Lowest level of a quantum-well structure with 500 meV barriers

In this cross-section the outer rectangles reach to infinity. The inner columns are 3, 6 and 5 nm wide, and the inner row is 5 nm high.

  1    2   [3]   4    5
  6   [7]  [8]  [9] [10]
 11  [12]  13  [14]  15

Brackets mark the well material, with V = 0 and effective mass m = 0.04. Elsewhere V = 500 meV and m = 0.08. Bound the lowest level E of −∇·c∇ + V in the plane, where c = (38.1/m) meV·nm², and its binding energy below the continuum of the quantum wells. Then bound the probabilities of some well-occupied rectangles.

Bounds, including those on the binding energy and probabilities, are rounded outwards (lower ones down, upper ones up). Gaps, binding energies and the probabilities' ranges come from the printed bounds.

In meV and nm, c = 952.5 in the well and 476.3 outside. Motion along any one column or row costs at least that line's one-dimensional lowest level ε.

line | well widths | ε ≥
column 1, 6, 11 | no well | 500
column 2, 7, 12 | unbounded | 0
column 3, 8, 13 | unbounded | 0
column 4, 9, 14 | unbounded | 0
column 5, 10, 15 | 5 nm | 121.8
row 1, 2, 3, 4, 5 | 6 nm | 97.8
row 6, 7, 8, 9, 10 | unbounded | 0
row 11, 12, 13, 14, 15 | 3 nm and 5 nm | 121.8

The outermost lines put the continuum's edge between 97.868 and 97.869. With ε as the potential along the other axis, and the smaller c throughout, the adiabatic bound is E ≥ 16.2 by columns and 50.8 by rows. Hard walls around a 6 nm strip give E ≤ 952.5×π²/36 ≤ 261.2, too high to show binding.

Hersch's method gives each shared border its own number p, and adds p∫ψ² over that border to the energy on one side and −p∫ψ² on the other, which changes nothing in total. Each rectangle then separates into intervals with these Robin coefficients at their ends (c∂ψ/∂n + pψ = 0), and E is at least the lowest rectangle's level. The table gives each interval's two coefficients and its ground state, with rounded constants and coordinates measured within the rectangle, and adds up the exact levels, each rounded down.

rectangle | x ends: ground state | y ends: ground state | level ≥
1 | (open, −330): exp(0.693x) | (−290, open): exp(−0.609y) | 500 − 228.7 − 176.6 = 94.7
2 | (330, −420): cosh(0.883x + 1.1) | (−130, open): exp(−0.273y) | 500 − 371.3 − 35.5 = 93.2
3 | (420, 350): cos(0.306x − 0.96) | (−80, open): exp(−0.0840y) | 89.4 − 6.8 = 82.6
4 | (−350, 0): cosh(0.736(5−x)) | (−270, open): exp(−0.567y) | 500 − 257.9 − 153.1 = 89.0
5 | (0, open): 1 | (−440, open): exp(−0.924y) | 500 − 406.6 = 93.4
6 | (open, −470): exp(0.987x) | (130, 290): sin(0.345(5−y) + 0.52) | 500 − 463.9 + 56.6 = 92.7
7 | (470, −170): sin(0.113x + 0.23) | (320, 130): cos(0.271y − 0.89) | 12.2 + 70.1 = 82.3
8 | (170, 10): cos(0.154x − 0.86) | (320, 80): cos(0.251y − 0.93) | 22.6 + 59.8 = 82.4
9 | (−10, 140): cos(0.144x + 0.073) | (120, 270): cos(0.258y − 0.45) | 19.8 + 63.2 = 83.0
10 | (−140, open): exp(−0.147x) | (270, 440): cos(0.331y − 0.71) | −20.6 + 104.5 = 83.9
11 | (open, −420): exp(0.882x) | (open, −130): exp(0.273y) | 500 − 370.4 − 35.5 = 94.1
12 | (420, 270): cos(0.448x − 0.78) | (open, −320): exp(0.336y) | 190.7 − 107.6 = 83.1
13 | (−270, −300): cosh(0.640x − 1.4) | (open, −320): exp(0.672y) | 500 − 194.9 − 215.1 = 90.0
14 | (300, 350): cos(0.324x − 0.77) | (open, −120): exp(0.126y) | 99.9 − 15.2 = 84.7
15 | (−350, open): exp(−0.735x) | (open, −270): exp(0.567y) | 500 − 257.3 − 153.1 = 89.6

Hence E ≥ 82.3, set by rectangle 7. Subdividing tightens this. Each row below uses the optimal p on its grid for the lower bound, and Rayleigh–Ritz with piecewise biquadratic functions for the upper one. Those end in exponential tails.

parts per inner side | per open side | numbers p | lower | upper | gap/binding | time
1 | 1 | 22 | 83.5 | 108.3 | 348% | 7 ms
2 | 2 | 104 | 89.03 | 91.69 | 37% | 20 ms
4 | 4 | 448 | 90.21 | 90.82 | 8.6% | 50 ms
8 | 8 | 1856 | 90.60 | 90.76 | 2.2% | 0.3 s
16 | 17 | 8068 | 90.711 | 90.750 | 0.55% | 2.8 s

It binds by 7.118 to 7.158 meV (the table divides by the first), where the adiabatic bound allows 47.1 and the certificate 15.6.

Add a potential ±v where the ground state has probability P. As a trial state it gives E(±v) ≤ E ± vP, so with E ≤ 90.750, Hersch's lower bounds on E(+v) and E(−v) confine P.

place | v | E(+v) ≥ | E(−v) ≥ | proved range of P | best trial state
3 | 5 | 92.136 | 88.741 | 27.7% to 40.2% | 33.8%
8 | 5 | 91.813 | 89.318 | 21.2% to 28.7% | 24.9%
9 | 5 | 91.408 | 89.735 | 13.1% to 20.3% | 16.6%
14 | 5 | 91.007 | 90.144 | 5.1% to 12.2% | 8.5%
the barrier | 5 | 90.940 | 90.262 | 3.8% to 9.8% | 6.8%